A particle in an undecomino with one partition

· · A B ·
C D E F ·
G H I J K

A to K are unit squares. A wall of zero thickness stands between B and F. Bound the lowest eigenvalue λ of the continuum −∇² in the lettered region, with ψ = 0 on its walls. How much does λ rise when one square is removed?

Bounds, including those on each rise, are rounded outwards (lower ones down, upper ones up). Gaps and rises come from the printed bounds.

Enlarging the region lowers λ, so the enclosing 5×3 box gives λ ≥ π²(1/25 + 1/9) ≥ 1.491. Rounding it into a disc of the same area 11 also lowers it (Faber–Krahn), so λ ≥ 2.4048²π/11 ≥ 1.651. Along a wall-to-wall chord of length ℓ, the kinetic energy is at least π²/ℓ² per unit probability. Summed over the axis-parallel chords through a point, 1/ℓ² is 1/25 + 1/9 = 34/225 in I; 1/16 + 1/9 = 25/144 in E; 1/25 + 1/4 = 29/100 in G, H and J; 1/16 + 1/4 = 5/16 in C, D and F; 1/9 + 1/4 = 13/36 in A; 1/25 + 1 = 26/25 in K; and no less in B. So λ ≥ 34π²/225 ≥ 1.491.

The inscribed 4×2 rectangle CDEFGHIJ gives λ ≤ 5π²/16 ≤ 3.085. A better trial state mixes the normalized ground states of two rectangles, each extended by zero: u₁ on CDEFGHIJ (4×2, level 3.085) and u₂ on AEI (1×3, level 10.97). Where they overlap, (∫uᵢuⱼ, ∫∇uᵢ·∇uⱼ) is (0.469, 0.805) for u₁u₂. These are rounded to the safe side, and ψ = 10u₁ + u₂ has ∫ψ² ≥ 110.38 and ∫|∇ψ|² ≤ 335.57, so λ ≤ 3.041.

Hersch's method gives each shared edge its own number p, and adds p∫ψ² over that edge to the energy on one side and −p∫ψ² on the other, which changes nothing in total. Each square then separates into intervals with these Robin coefficients at their ends (∞ at walls), and λ is at least the lowest square's level. The table gives each interval's two coefficients and its ground state, with rounded constants and coordinates measured within the square, and adds up the exact levels, each rounded down.

square | x ends: ground state | y ends: ground state | level ≥
A | (∞, 2.7): sin(2.41x) | (−1.87, ∞): sinh(1.76(1−y)) | 5.819 − 3.109 = 2.710
B | (−2.7, ∞): sinh(2.67(1−x)) | (∞, ∞): sin(πy) | −7.153 + 9.869 = 2.716
C | (∞, −0.9): sin(0.542x) | (−0.03, ∞): sin(1.55(1−y)) | 0.294 + 2.407 = 2.701
D | (0.9, −0.53): sinh(0.309x + 0.36) | (0.16, ∞): sin(1.67(1−y)) | −0.096 + 2.777 = 2.681
E | (0.53, 0.97): cos(1.14x − 0.44) | (0.2, 1.87): sin(1.18(1−y) + 0.56) | 1.299 + 1.385 = 2.684
F | (−0.97, ∞): sin(0.299(1−x)) | (0.06, ∞): sin(1.61(1−y)) | 0.089 + 2.585 = 2.674
G | (∞, −0.95): sin(0.385x) | (∞, 0.03): sin(1.59y) | 0.148 + 2.527 = 2.675
H | (0.95, −0.13): cos(0.737x − 0.91) | (∞, −0.16): sin(1.46y) | 0.542 + 2.136 = 2.678
I | (0.13, 0.57): cos(0.789x − 0.16) | (∞, −0.2): sin(1.43y) | 0.622 + 2.050 = 2.672
J | (−0.57, 2.7): sin(0.585(1−x) + 0.21) | (∞, −0.06): sin(1.53y) | 0.342 + 2.345 = 2.687
K | (−2.7, ∞): sinh(2.67(1−x)) | (∞, ∞): sin(πy) | −7.153 + 9.869 = 2.716

Hence λ ≥ 2.672, set by I. Subdividing tightens this. Each row below uses the optimal p on its grid for the lower bound, and Rayleigh–Ritz with piecewise biquadratic functions for the upper one. Graded parts grow as 1:3:5:… from both ends.

parts per side | numbers p | functions | lower | upper | gap/upper | time
1 | 13 | 27 | 2.682 | 2.896 | 7.4% | 8 ms
2 equal | 70 | 141 | 2.744 | 2.865 | 4.2% | 20 ms
4 equal | 316 | 633 | 2.791 | 2.853 | 2.2% | 40 ms
8 equal | 1336 | 2673 | 2.817 | 2.847 | 1.1% | 0.1 s
8 graded | 1336 | 2673 | 2.830 | 2.844 | 0.49% | 0.1 s
16 graded | 5488 | 10977 | 2.8385 | 2.8425 | 0.14% | 0.6 s

The certificate's 2.672 closes 86% of the gap between Faber–Krahn's 1.651 and the upper bound 2.8425.

Removing a square can only raise λ. The same method encloses the new level, here for seven of the squares, favouring the well-occupied ones, beside the (uncertified) probability that each held before. Rises are measured from [2.8385, 2.8425].

removed | probability | lower | upper | rise
D | 18% | 4.266 | 4.280 | 50% to 51%
E, which cuts off AB | 27% | 4.694 | 4.699 | 65% to 66%
G | 3.1% | 3.125 | 3.136 | 9.9% to 11%
H | 16% | 4.110 | 4.130 | 44% to 46%
I | 20% | 4.657 | 4.665 | 63% to 65%
J, which cuts off K | 5.8% | 3.345 | 3.353 | 17% to 19%
K | <0.1% | 2.863 | 2.870 | 0.72% to 1.2%